A particle in a polyomino of 15 squares with one partition

A B · · ·
C D E F ·
G H I J ·
K L M N O

A to O are unit squares. A wall of zero thickness stands between L and M. Bound the lowest eigenvalue λ of the continuum −∇² in the lettered region, with ψ = 0 on its walls. How is the kinetic energy shared between the directions?

Bounds, including the ranges in percent, are rounded outwards (lower ones down, upper ones up). Gaps and those ranges come from the printed bounds.

Enlarging the region lowers λ, so the enclosing 5×4 box gives λ ≥ π²(1/25 + 1/16) ≥ 1.011. Rounding it into a disc of the same area 15 also lowers it (Faber–Krahn), so λ ≥ 2.4048²π/15 ≥ 1.211. Along a wall-to-wall chord of length ℓ, the kinetic energy is at least π²/ℓ² per unit probability. Summed over the axis-parallel chords through a point, 1/ℓ² is 1/16 + 1/16 = 1/8 in C, D, G and H; 1/16 + 1/9 = 25/144 in E, F, I and J; 1/9 + 1/9 = 2/9 in M and N; 1/16 + 1/4 = 5/16 in A, B, K and L; 1/9 + 1 = 10/9 in O. So λ ≥ π²/8 ≥ 1.233.

The inscribed 2×4 rectangle ABCDGHKL gives λ ≤ 5π²/16 ≤ 3.085. A better trial state mixes the normalized ground states of three rectangles, each extended by zero: u₁ on ABCDGHKL (2×4, level 3.085), u₂ on CDEFGHIJ (4×2, level 3.085) and u₃ on EFIJMN (2×3, level 3.565). Where they overlap, (∫uᵢuⱼ, ∫∇uᵢ·∇uⱼ) is (0.509, 0.629) for u₁u₂; (0.486, 0.834) for u₂u₃. These are rounded to the safe side, and ψ = 9u₁ + 10u₂ + 3u₃ has ∫ψ² ≥ 310.78 and ∫|∇ψ|² ≤ 753.73, so λ ≤ 2.426.

Hersch's method gives each shared edge its own number p, and adds p∫ψ² over that edge to the energy on one side and −p∫ψ² on the other, which changes nothing in total. Each square then separates into intervals with these Robin coefficients at their ends (∞ at walls), and λ is at least the lowest square's level. The table gives each interval's two coefficients and its ground state, with rounded constants and coordinates measured within the square, and adds up the exact levels, each rounded down.

square | x ends: ground state | y ends: ground state | level ≥
A | (∞, −0.5): sin(1.17x) | (−0.8, ∞): sin(0.759(1−y)) | 1.358 + 0.576 = 1.934
B | (0.5, ∞): sin(1.84(1−x)) | (−1.5, ∞): sinh(1.29(1−y)) | 3.373 − 1.659 = 1.714
C | (∞, −0.5): sin(1.17x) | (−0.1, 0.8): cos(0.707y + 0.14) | 1.358 + 0.499 = 1.857
D | (0.5, 0.5): cos(0.960x − 0.48) | (−0.1, 1.5): sin(0.914(1−y) + 0.55) | 0.921 + 0.836 = 1.757
E | (−0.5, 0.8): sinh(0.302(1−x) + 0.40) | (−0.3, ∞): sin(1.35(1−y)) | −0.091 + 1.829 = 1.738
F | (−0.8, ∞): sin(0.759(1−x)) | (−0.5, ∞): sin(1.17(1−y)) | 0.576 + 1.358 = 1.934
G | (∞, −0.6): sin(1.05x) | (0.7, 0.1): cos(0.825y − 0.70) | 1.108 + 0.679 = 1.787
H | (0.6, 0.1): cos(0.782x − 0.65) | (1.5, 0.1): cos(1.05y − 0.96) | 0.611 + 1.109 = 1.720
I | (−0.1, 0.6): cos(0.613x + 0.16) | (1.5, 0.3): cos(1.16y − 0.91) | 0.375 + 1.353 = 1.728
J | (−0.6, ∞): sin(1.05(1−x)) | (0.4, 0.5): cos(0.914y − 0.41) | 1.108 + 0.834 = 1.942
K | (∞, −0.6): sin(1.05x) | (∞, −0.7): sin(0.921y) | 1.108 + 0.847 = 1.955
L | (0.6, ∞): sin(1.88(1−x)) | (∞, −1.5): sinh(1.29y) | 3.533 − 1.659 = 1.874
M | (∞, 0.6): sin(1.88x) | (∞, −1.5): sinh(1.29y) | 3.533 − 1.659 = 1.874
N | (−0.6, 2.8): sin(0.545(1−x) + 0.19) | (∞, −0.4): sin(1.26y) | 0.297 + 1.598 = 1.895
O | (−2.8, ∞): sinh(2.78(1−x)) | (∞, ∞): sin(πy) | −7.720 + 9.869 = 2.149

Hence λ ≥ 1.714, set by B. Subdividing tightens this. Each row below uses the optimal p on its grid for the lower bound, and Rayleigh–Ritz with piecewise biquadratic functions for the upper one. Graded parts grow as 1:3:5:… from both ends.

parts per side | numbers p | functions | lower | upper | gap/upper | time
1 | 20 | 41 | 1.776 | 2.025 | 12% | 7 ms
2 equal | 100 | 201 | 1.852 | 1.992 | 7.0% | 30 ms
4 equal | 440 | 881 | 1.903 | 1.977 | 3.7% | 50 ms
8 equal | 1840 | 3681 | 1.932 | 1.970 | 1.9% | 0.2 s
8 graded | 1840 | 3681 | 1.947 | 1.965 | 0.92% | 0.2 s
16 graded | 7520 | 15041 | 1.9576 | 1.9629 | 0.27% | 1.3 s

The certificate's 1.714 closes 66% of the gap between the chords' 1.233 and the upper bound 1.9629.

Let T be the ground state's kinetic energy along the x axis. Multiplying that term by t is the same as dividing lengths along the axis by √t, and the new level is at most 1.9629 + (t − 1)T.

t | lower | upper | hence
0.25 | 1.0918 | 1.0949 | T ≤ 1.17
0.64 | 1.5946 | 1.6015 | T ≤ 1.03
0.81 | 1.7717 | 1.7795 | T ≤ 1.01
1.21 | 2.1444 | 2.1536 | T ≥ 0.864
1.44 | 2.3416 | 2.3513 | T ≥ 0.860
4 | 4.234 | 4.246 | T ≥ 0.757

With 1.9576 ≤ λ ≤ 1.9629, T is 44% to 52% of λ along x (the best trial state has 47.6%).